Pairing of 11 active protons in the orbits above ²⁰⁸Pb: quasi-spin bounds

Above a frozen core, the model keeps five levels (h9/2, f7/2, i13/2, f5/2, p3/2) at ε = 0, 0.9, 1.6, 2.8, 3.1 MeV, with room for 5, 4, 7, 3, 2 time-reversed pairs. Of the 11 protons, one in f7/2 stays unpaired (seniority 1), and its fixed energy 0.9 is left out. With p_j pairs in level j, and S₊ = Σ S_j₊ creating a pair in any state,
H = 1.8 p₂ + 3.2 p₃ + 5.6 p₄ + 6.2 p₅ − G S₊S₋, G = 0.8 MeV.
Bound the lowest energy E in this sector.

Bounds are rounded outwards (lower ones down, upper ones up), and the terms that go into them to the safe side. Gaps come from the printed numbers, unless stated otherwise.

Blocking leaves Ω = 5, 3, 7, 3, 2 places for 5 pairs. The levels are quasi-spins 5/2, 3/2, 7/2, 3/2, 1, with S_j₊S_j₋ = p_j(Ω_j − p_j + 1). The Fermi sea p = (5, 0, 0, 0, 0) gives E ≤ 0 − 0.8·(5·1) = −4. The total quasi-spin is ≤ 10, so its Casimir gives S₊S₋ ≤ 5·16 = 80 and E ≥ 0 − 0.8·80 = −64. The state φ that attains 80 fills each level to 1/4, and has energy (1/4)·57 − 64 ≤ −49.7.

Pair vibrations (RPA). Close the lowest level, with five pairs and energy 0. Let b = S_j₋/√Ω_j above and S_j₊/√Ω_j below. Then b†b is at most the number of excitations and [b, b†] ≤ 1, so Bogoliubov's sum of squares for true bosons, if stable, still bounds H from below. Give the bosons the coupling 0.077, and bound the other 0.723 of G by the Casimir. The modes solve
5/z + 3/(1.8 − z) + 7/(3.2 − z) + 3/(5.6 − z) + 2/(6.2 − z) = 1/0.077.
At z = 0.87 the left side is at most 5.7472 + 3.2259 + 3.0043 + 0.6343 + 0.3753 < 1/0.077, so this chemical potential is stable, and the root below that is ≤ 0.87. Its shift from the closed level gives the zero-point energy, so E ≥ 0 − (0.87 − 0) − 0.723·80 ≥ −58.8.

Schur complement. The state φ draws 5 of 20 places without replacement, so its energy variance is (5·15/19)·[252.36/20 − (57/20)²] ≤ 17.75. Orthogonal to φ the quasi-spin is ≤ 9, so S₊S₋ ≤ 4·15 and H ≥ 0 − 0.8·60 = −48. The lower root of (−49.75 − E)(−48 − E) = 17.75 gives E ≥ −53.18.

Two-level pieces. Write H as a sum of four pieces, each with one step of the spectrum and a share of G, so that E is at least the sum of their minima. With q pairs above level k, a piece is tridiagonal in q, for two quasi-spins that Perron–Frobenius makes maximal.
k | piece | quasi-spins | q | lowest ≥
1 | 1.8 q − 0.264 S₊S₋ | 5/2, 15/2 | 0 to 5 | −14.866
2 | 1.4 q − 0.216 S₊S₋ | 4, 6 | 0 to 5 | −13.523
3 | 2.4 q − 0.28 S₊S₋ | 15/2, 5/2 | 0 to 5 | −20.069
4 | 0.6 q − 0.04 S₊S₋ | 9, 1 | 0 to 2 | −3.014
Piece 1 has diagonal (−1.32, −4.272, −6.168, −7.008, −6.792, −5.52) and off-diagonal −0.264·(√75, √224, √351, √384, √275). Shifted by 14.866, its pivots are 13.5, 10.2, 7.17, 4.45, 2.05, 0.013 > 0.
Piece 2 has diagonal (−4.32, −5.512, −5.84, −5.304, −3.904, −1.64) and off-diagonal −0.216·(√240, √440, √540, √504, √320). Shifted by 13.523, its pivots are 9.20, 6.79, 4.66, 2.81, 1.26, 0.068 > 0.
Piece 4 has diagonal (−2.8, −1.88, −0.8) and off-diagonal −0.04·(√140, √120). Shifted by 3.014, its pivots are 0.214, 0.0873, 0.014 > 0.
Summing all four, E ≥ −51.48.

Barta. No off-diagonal element of H is positive, so E is at least the least local energy Hψ/ψ of any ψ > 0. With the amplitude Π x_j^p_j on each placement of the 5 pairs, Hψ/ψ = Σ 2ε_j p_j − G[5 + (Σ p_j/x_j)(Σ (Ω_j − p_j) x_j)]. For x = 1, 0.881, 0.808, 0.705, 0.686, the five lowest of the 101 fillings p and the highest are
(5, 0, 0, 0, 0): 0 − 0.8·(5 + 5·11.786) ≥ −51.144
(0, 3, 2, 0, 0): 11.8 − 0.8·(5 + 5.88047·12.527) ≥ −51.132
(0, 2, 3, 0, 0): 13.2 − 0.8·(5 + 5.98302·12.6) ≥ −51.109
(2, 3, 0, 0, 0): 5.4 − 0.8·(5 + 5.40523·12.143) ≥ −51.109
(4, 1, 0, 0, 0): 1.8 − 0.8·(5 + 5.1351·11.905) ≥ −51.107
(3, 0, 0, 0, 2): 12.4 − 0.8·(5 + 5.91546·12.414) ≥ −50.348
So E ≥ −51.144.

The projected BCS state (S₁₊ + 0.89 S₂₊ + 0.81 S₃₊ + 0.7 S₄₊ + 0.68 S₅₊)⁵|blocked⟩/5! has a squared norm of about 2854, the t⁵ coefficient of (1 + t)⁵ (1 + 0.7921 t)³ (1 + 0.6561 t)⁷ (1 + 0.49 t)³ (1 + 0.4624 t)². It has ⟨p⟩ ≈ 1.62, 0.819, 1.65, 0.555, 0.352 and, from unrounded values, Σ 2ε_j⟨p_j⟩ ≤ 12.0437 and ⟨S₊S₋⟩ ≥ 78.6126, so E ≤ 12.0437 − 0.8·78.6126 ≤ −50.846. Barta's least and greatest local energies Hψ/ψ for a converged ψ > 0 (101 components, 20 ms) give −50.848 ≤ E ≤ −50.847, with ⟨p⟩ ≈ 1.62, 0.814, 1.65, 0.560, 0.353. That upper bound is a gain of 46.847 MeV on the sea, of which this projected state misses 0.0021%.

The column G = 0.8 gives the gap from each lower bound above to −50.847, as a share of that gain. The other two use their own gains, and retuned, unrounded bounds.
method | G = 0.2 | G = 0.8 | G = 3.2 | time
Casimir | 208% | 28% | 6.2% | <1 ms
bosons | 99.6% | 17% | 3.8% | 0.1 s
Schur | 157% | 5.0% | 0.034% | <1 ms
two-level pieces | 28% | 1.4% | 0.073% | 60 ms
Barta | 19% | 0.63% | 0.031% | 30 ms